A biaxial molecular magnet of spin 33/2 in a field along its medium axis: bounds from sums of squares

A giant spin has the anisotropy D S_z² + E′(S_x² − S_y²), with D = 1 and E′ = 0.2, so that y is its easy axis and z its hard one. The Zeeman field is (8, 0, 0). On the 34 states of S = 33/2, with [S_x, S_y] = iS_z,
H = 0.2 S_x² − 0.2 S_y² + S_z² − 8 S_x.
Bound the lowest eigenvalue E.

Bounds are rounded outwards (lower ones down, upper ones up). Gaps and percentages come from the printed numbers, unless stated otherwise.

A coherent state along the unit vector n has ⟨S_x²⟩ = 264 n_x² + 8.25, so ⟨H⟩ = 52.8 n_x² − 52.8 n_y² + 264 n_z² − 132 n_x + 8.25. At n = (0.63, √0.6031, 0), E ≤ −85.79. At the unrounded minimum the curvatures of ⟨H⟩/S are 7.800 and 38.40, so harmonic fluctuations would lower its −85.800 by (√38.40 − √7.800)²/4, to −88.697 (uncertified). With m the projection on the unrounded best n, the states m = 31/2 and 29/2 lie 23.1 and 45.1 above m = 33/2, and |⟨33/2|H|29/2⟩| ≈ 11.0. Mixing m ≥ 29/2 gives E ≤ −88.340, m ≥ 25/2 gives E ≤ −88.818, m ≥ 17/2 gives E ≤ −89.013 and m ≥ 1/2 gives E ≤ −89.063.

Berezin–Lieb. H is an integral over coherent-state projectors, which resolve the identity, of a function found by S_x → 17.5 n_x and S_x² → 17.5·18 n_x² − 8.75. So E is at least that function's minimum on the sphere. The function is 63 n_x² − 63 n_y² + 315 n_z² − 140 n_x − 8.75. Adding 63 (n² − 1) and completing squares, E ≥ −8.75 − 63 − 70²/126 ≥ −110.64.

Real squares. Adding 0.2 times the Casimir S_x² + S_y² + S_z² = 288.75 gives H + 57.75 = 0.4 S_x² + 1.2 S_z² − 8 S_x. Completing each square, E ≥ −57.75 − 4²/0.4 ≥ −97.75. Equality would need the sharp values S_x = 10 and S_z = 0, against ΔS_y ΔS_z ≥ |⟨S_x⟩|/2 = 5.

Complex squares are positive too, and bring in the commutators:
A = 0.401 S_x − 3.985, A†A = 0.160801 S_x² − 3.19597 S_x + 15.880225,
B = 1.201 S_z − 0.03 iS_y, B†B = 0.0009 S_y² + 1.442401 S_z² − 0.03603 S_x.
With 0.201 times the Casimir,
H + 58.03875 = 0.401 S_x² + 0.001 S_y² + 1.201 S_z² − 8 S_x = A†A/0.401 + B†B/1.201 + r S_y² − 3.985²/0.401,
where r = 0.001 − 0.03²/1.201 ≈ 0.00025 > 0. So E ≥ −58.03875 − 3.985²/0.401 ≥ −97.65.

Diagonalization gives E ≤ −89.2783, which is about 3.48 below the best coherent state's −85.800. Gaps are shares of that 3.48. The ground state's unrounded moments give ⟨A†A/0.401⟩ ≈ 5.2, ⟨B†B/1.201⟩ ≈ 3.1 and ⟨r S_y²⟩ ≈ 0.038. The harmonic estimate is too high by 17%. The best sums of squares of polynomials of degree d in the spin give these bounds, beside the (uncertified) moments of their dual solutions. Each row has its own certificate, which isn't printed, so d = 1 can beat the rounded squares above.
d | operators | E ≥ | gap | ⟨S_x²⟩ | ⟨S_y²⟩ | ⟨S_z²⟩ | ⟨S_x⟩ | time
1 | 4 | −97.5925 | 239% | 98.81 | 189.81 | 0.13 | 9.94 | 20 ms
2 | 9 | −89.7525 | 14% | 133.39 | 152.88 | 2.49 | 11.04 | 60 ms
3 | 16 | −89.3305 | 1.5% | 134.12 | 151.87 | 2.76 | 11.07 | 0.2 s
4 | 25 | −89.2800 | 0.049% | 134.53 | 151.46 | 2.76 | 11.08 | 0.5 s
exact | – | −89.2784 | – | 134.60 | 151.40 | 2.76 | 11.08 | –

For other spins, with the linear terms multiplied by S/16.5, the energy, that scale and each method's gap are below. The row S = 33/2 uses the figures above, and the others unrounded ones.
S | E ≤ | scale | Berezin–Lieb | real squares | d = 1 | d = 2
4 | −4.89 | 1.41 | 373% | 104% | 96% | 0.43%
8 | −20.41 | 2.38 | 424% | 142% | 137% | 2.8%
33/2 | −89.27 | 3.48 | 614% | 243% | 239% | 14%
33 | −366.56 | 6.11 | 699% | 292% | 289% | 11%
66 | −1488.35 | 11.9 | 715% | 304% | 302% | 5.7%